Cf⁴⁷⁺ with a weaker or stronger exclusion principle

Cf⁴⁷⁺ (antimony-like californium) has 51 electrons and a fixed nucleus, with H = Σᵢ(−½∇ᵢ² − 98/rᵢ) + W (continuum, nonrelativistic, atomic units), where W sums 1/rᵢⱼ over 1275 pairs. Suppose that the electrons were fermions with g spin states: g = 2 is the real case, and g = 51 has the same lowest energy as bosons. Bound the lowest energy E(g) for g = 1, 2, 3, 4, 8 and 51.

Bounds on energies and on their ratios are rounded outwards (lower ones down, upper ones up). Gaps and percentages come from the printed numbers.

Without W, shell n holds gn² particles at −4802/n²:

g | shell populations | Σ 1/(2n²) | E(g) ≥
1 | 1, 4, 9, 16, 21 | 121/50 | −23242
2 | 2, 8, 18, 23 | 119/32 | −35715
3 | 3, 12, 27, 9 | 153/32 | −45920
4 | 4, 16, 31 | 103/18 | −54957
8 | 8, 32, 11 | 155/18 | −82702
51 | 51 | 51/2 | −244902

Smearing the 51 electrons to Gaussians of width s lowers their repulsion, and their difference from a screening charge (charges q shaped like exp(−r²/a²)) has a positive Coulomb energy. Dropping that square gives Onsager's inequality W ≥ Σᵢu(rᵢ) − D, with u(r) = maxₛ[Σq erf(r/√(a² + s²))/r − 1/(√(2π)s)] and D = ΣΣqq′/√(π(a² + a′²)). That leaves independent electrons, whose lowest levels we add up. This holds for every g, with g(2l + 1) places in each level of −½∇² − 98/r + u.

For g = 1, (q, a) = (1.7, 0.024), (5.4, 0.065), (15.4, 0.16), (28.5, 0.39) gives D ≤ 4278.62 and, per electron, the lower bounds 1s −4487.71, 2s −934.01, 2p³ −923.66, 3s −325.79, 3p³ −319.44, 3d⁵ −306.90, 4s −143.91, 4p³ −140.23, 4d⁵ −133.03, 4f⁷ −122.77, 5s −76.56, 5p³ −74.50, 5d⁵ −70.54, 5f⁷ −65.00, 5g⁵ −58.31, so E(1) ≥ −14499.76 − 4278.62 ≥ −18779. Hartree–Fock for 1s 2s 2p³ 3s 3p³ 3d⁵ 4s 4p³ 4d⁵ 4f⁷ 5s 5p³ 5d⁵ 5f⁷ 5g⁵ gives E(1) ≤ −18601.

For g = 2, (q, a) = (1.7, 0.015), (5.3, 0.041), (16, 0.1), (28, 0.26) gives D ≤ 6653.30 (the unrounded sum of self-energies near 76.9, 273, 1021, 1203 and cross terms near 233, 304, 206, 885, 636, 1815) and, per electron, the lower bounds 1s² −4321.23, 2s² −829.79, 2p⁶ −809.10, 3s² −271.87, 3p⁶ −261.41, 3d¹⁰ −241.44, 4s² −120.25, 4p⁶ −115.25, 4d¹⁰ −105.93, 4f⁵ −93.65, so E(2) ≥ −22142.79 − 6653.30 ≥ −28797. Hartree–Fock for [Kr] 4d¹⁰ 4f⁵ gives E(2) ≤ −28422.

For g = 3, (q, a) = (2.3, 0.013), (8, 0.04), (25.4, 0.11), (15.3, 0.27) gives D ≤ 8691.05 and, per electron, the lower bounds 1s³ −4189.53, 2s³ −758.01, 2p⁹ −728.80, 3s³ −242.40, 3p⁹ −229.20, 3d¹⁵ −204.48, 4s³ −111.30, 4p⁶ −105.71, so E(3) ≥ −28227.18 − 8691.05 ≥ −36919. Hartree–Fock for 1s³ 2s³ 2p⁹ 3s³ 3p⁹ 3d¹⁵ 4s³ 4p⁶ gives E(3) ≤ −36367.

For g = 4, (q, a) = (2.9, 0.012), (11.5, 0.041), (19.4, 0.11), (17.2, 0.17) gives D ≤ 10690.74 and, per electron, the lower bounds 1s⁴ −4077.64, 2s⁴ −702.72, 2p¹² −666.33, 3s⁴ −219.77, 3p¹² −204.98, 3d¹⁵ −178.16, so E(4) ≥ −33128.64 − 10690.74 ≥ −43820. Hartree–Fock for 1s⁴ 2s⁴ 2p¹² 3s⁴ 3p¹² 3d¹⁵ gives E(4) ≤ −43105.

For g = 8, (q, a) = (3.1, 0.0087), (5, 0.019), (27.2, 0.053), (15.4, 0.15) gives D ≤ 16403.53 and, per electron, the lower bounds 1s⁸ −3750.11, 2s⁸ −584.94, 2p²⁴ −526.99, 3s⁸ −195.83, 3p³ −178.40, so E(8) ≥ −49430.00 − 16403.53 ≥ −65834. Hartree–Fock for 1s⁸ 2s⁸ 2p²⁴ 3s⁸ 3p³ gives E(8) ≤ −64577.

For g = 51, (q, a) = (1.5, 0.0043), (11.5, 0.0089), (26.2, 0.016), (11.8, 0.03) gives D ≤ 64131.79 (the unrounded sum of self-energies near 209, 5928, 17116, 1852 and cross terms near 1969, 2677, 659, 18569, 4893, 10260) and, per electron, the lower bounds 1s⁵¹ −2258.08, so E(51) ≥ −115162.08 − 64131.79 ≥ −179294. Hartree–Fock for 1s⁵¹ gives E(51) ≤ −173928. By hand, 51 copies of exp(−ζr) with ζ = 98 − 5 × 50/16 = 82.375 give −51ζ²/2 ≤ −173033.

Each gap, split by evaluating the steps in the determinant, against its exchange and self-interaction energy X (uncertified):

g | gap | gap/upper bound's size | smearing loss | dropped square | the rest | X | gap/X
1 | 178 | 0.96% | 66 | 110 | 2 | 316 | 0.56
2 | 375 | 1.3% | 165 | 207 | 3 | 395 | 0.95
3 | 552 | 1.5% | 248 | 300 | 4 | 453 | 1.2
4 | 715 | 1.7% | 323 | 387 | 5 | 507 | 1.4
8 | 1257 | 1.9% | 554 | 696 | 7 | 632 | 2.0
51 | 5366 | 3.1% | 2129 | 3200 | 37 | 1276 | 4.2

Thomas–Fermi theory would make E proportional to g^(2/3), which ratios of the bounds can test.

g | (g/2)^(2/3) | E(g)/E(2), certified | that scaling is
1 | 0.630 | 0.645 to 0.661 | too small
3 | 1.310 | 1.262 to 1.299 | too large
4 | 1.587 | 1.496 to 1.542 | too large
8 | 2.520 | 2.242 to 2.317 | too large
51 | 8.664 | 6.039 to 6.309 | too large

So the exclusion principle costs Cf⁴⁷⁺ between 145131 and 150872 hartree.